Six pairs in 12 levels with a shell gap, with constant pairing

A grain has 12 twofold levels at ε₁, …, ε₁₂ = 0, 1, 2, 3, 4, 5, 7, 8, 9, 10, 11, 12. With b_i† creating a pair in level i and n_i = b_i†b_i = 0 or 1, H = Σ 2ε_i n_i − Σ G_ij b_i†b_j, where G_ij = 0.5 for all i and j. Bound the lowest energy E of 12 electrons that are all paired (924 states).

Bounds are rounded outwards (lower ones down, upper ones up). Gaps come from the printed numbers.

The best single filling of six levels gives E ≤ 30 − 3 = 27. Second-order perturbation theory lowers that by 0.5²/4 + 0.5²/6 + 0.5²/6 + 0.5²/8 + … (36 terms) ≈ 0.755, to 26.245, which the bounds below show to be over E. ⟨H⟩ is linear in the positive matrix P_ij = ⟨b_i†b_j⟩ of trace 6, and a single pair's energies are ≥ −1.18, 1.34, 3.44, 5.50, …, so E ≥ 6·(−1.18) = −7.08. Yang's cap of 6·7/12 = 7/2 on P's eigenvalues gives E ≥ (7/2)·(−1.18) + (5/2)·1.34 ≥ −0.78.

Projected BCS gives E ≤ 25.668 and diagonalization gives E ≤ 25.616, a gain of 1.384 on the single filling, and gaps are shares of that. Minimizing ⟨H⟩ under more and more conditions that every state obeys (⪰ 0 marks a Gram matrix) gives lower bounds:
(1) P ⪰ 0, ⟨n_i⟩ ≤ 1 and Σ⟨n_i⟩ = 6 (78 moments, 20 ms): E ≥ 6.389, gap 1389%. This optimum has |P(1,2)| = 1.00, above √((1 − ⟨n₁⟩)(1 − ⟨n₂⟩)) = √((1 − 1.00)(1 − 1.00)), which (2) forbids.
(2) Holes, ⟨b_i b_j†⟩ ⪰ 0 (78 moments, 20 ms): E ≥ 25.376, gap 17%.
(3) Positive density matrices for all 66 sets of two levels (144 moments, 0.1 s): E ≥ 25.376, no gain to these digits.
(4) ⟨n_i n_j⟩ ⪰ 0 and Σ_j ⟨n_i n_j⟩ = 6⟨n_i⟩ (144 moments, 0.1 s): E ≥ 25.546, gap 5.1%.
(5) The 24 matrices ⟨m b_i†b_j + (1 − m) b_j b_i†⟩ ⪰ 0, with m = n_k or 1 − n_k and i, j ≠ k (144 moments, 0.2 s): E ≥ 25.546, no gain to these digits.
(6) Both halves of (5) separately, with Σ_(k≠i,j) ⟨n_k b_i†b_j⟩ = 5 P_ij for i ≠ j (804 moments, 0.7 s): E ≥ 25.559, gap 4.1%.
At (5), dropping (2) gives 25.492, (3) gives 25.376 and (4) gives 25.390.

Some of the moments at some of these optima (uncertified), beside the trial states':
optimum | (1) | (2) | (4) | (6) | projected BCS | diagonalization
⟨n₁⟩ | 1.00 | 0.98 | 0.98 | 0.98 | 0.99 | 0.99
⟨n₃⟩ | 1.00 | 0.96 | 0.97 | 0.97 | 0.98 | 0.98
⟨n₄⟩ | 1.00 | 0.94 | 0.96 | 0.96 | 0.97 | 0.96
⟨n₅⟩ | 1.00 | 0.89 | 0.94 | 0.94 | 0.95 | 0.94
⟨n₆⟩ | 0.51 | 0.82 | 0.88 | 0.88 | 0.90 | 0.89
⟨n₇⟩ | 0.16 | 0.18 | 0.12 | 0.12 | 0.10 | 0.11
⟨n₈⟩ | 0.11 | 0.11 | 0.06 | 0.06 | 0.05 | 0.06
⟨n₉⟩ | 0.08 | 0.06 | 0.04 | 0.04 | 0.03 | 0.04
⟨n₁₀⟩ | 0.06 | 0.04 | 0.03 | 0.03 | 0.02 | 0.02
⟨n₁₂⟩ | 0.04 | 0.02 | 0.02 | 0.02 | 0.01 | 0.01
P(6,1) | 0.71 | 0.06 | 0.04 | 0.04 | 0.03 | 0.04
P(6,5) | 0.71 | 0.14 | 0.08 | 0.08 | 0.07 | 0.07
P(6,7) | 0.29 | 0.30 | 0.25 | 0.23 | 0.19 | 0.21
P(6,8) | 0.24 | 0.22 | 0.16 | 0.16 | 0.14 | 0.15
P(6,12) | 0.14 | 0.09 | 0.07 | 0.07 | 0.07 | 0.07
P's top eigenvalue | 6.00 | 1.66 | 1.40 | 1.40 | 1.34 | 1.36

In all, E is 25.559 to 25.616, with the lower bound from step (6), whose own certificate isn't printed. Other sectors are bounded by separate runs of step (6) and of the trial states. A single electron added to level 7 blocks it and brings ε = 7, for an energy of 33.120 to 33.138, while 6 pairs have 25.559 to 25.616 and 7 have 38.768 to 38.841. The first minus the mean of the other two, an odd–even difference, is 0.891 to 0.975, so an unpaired electron in this level costs energy.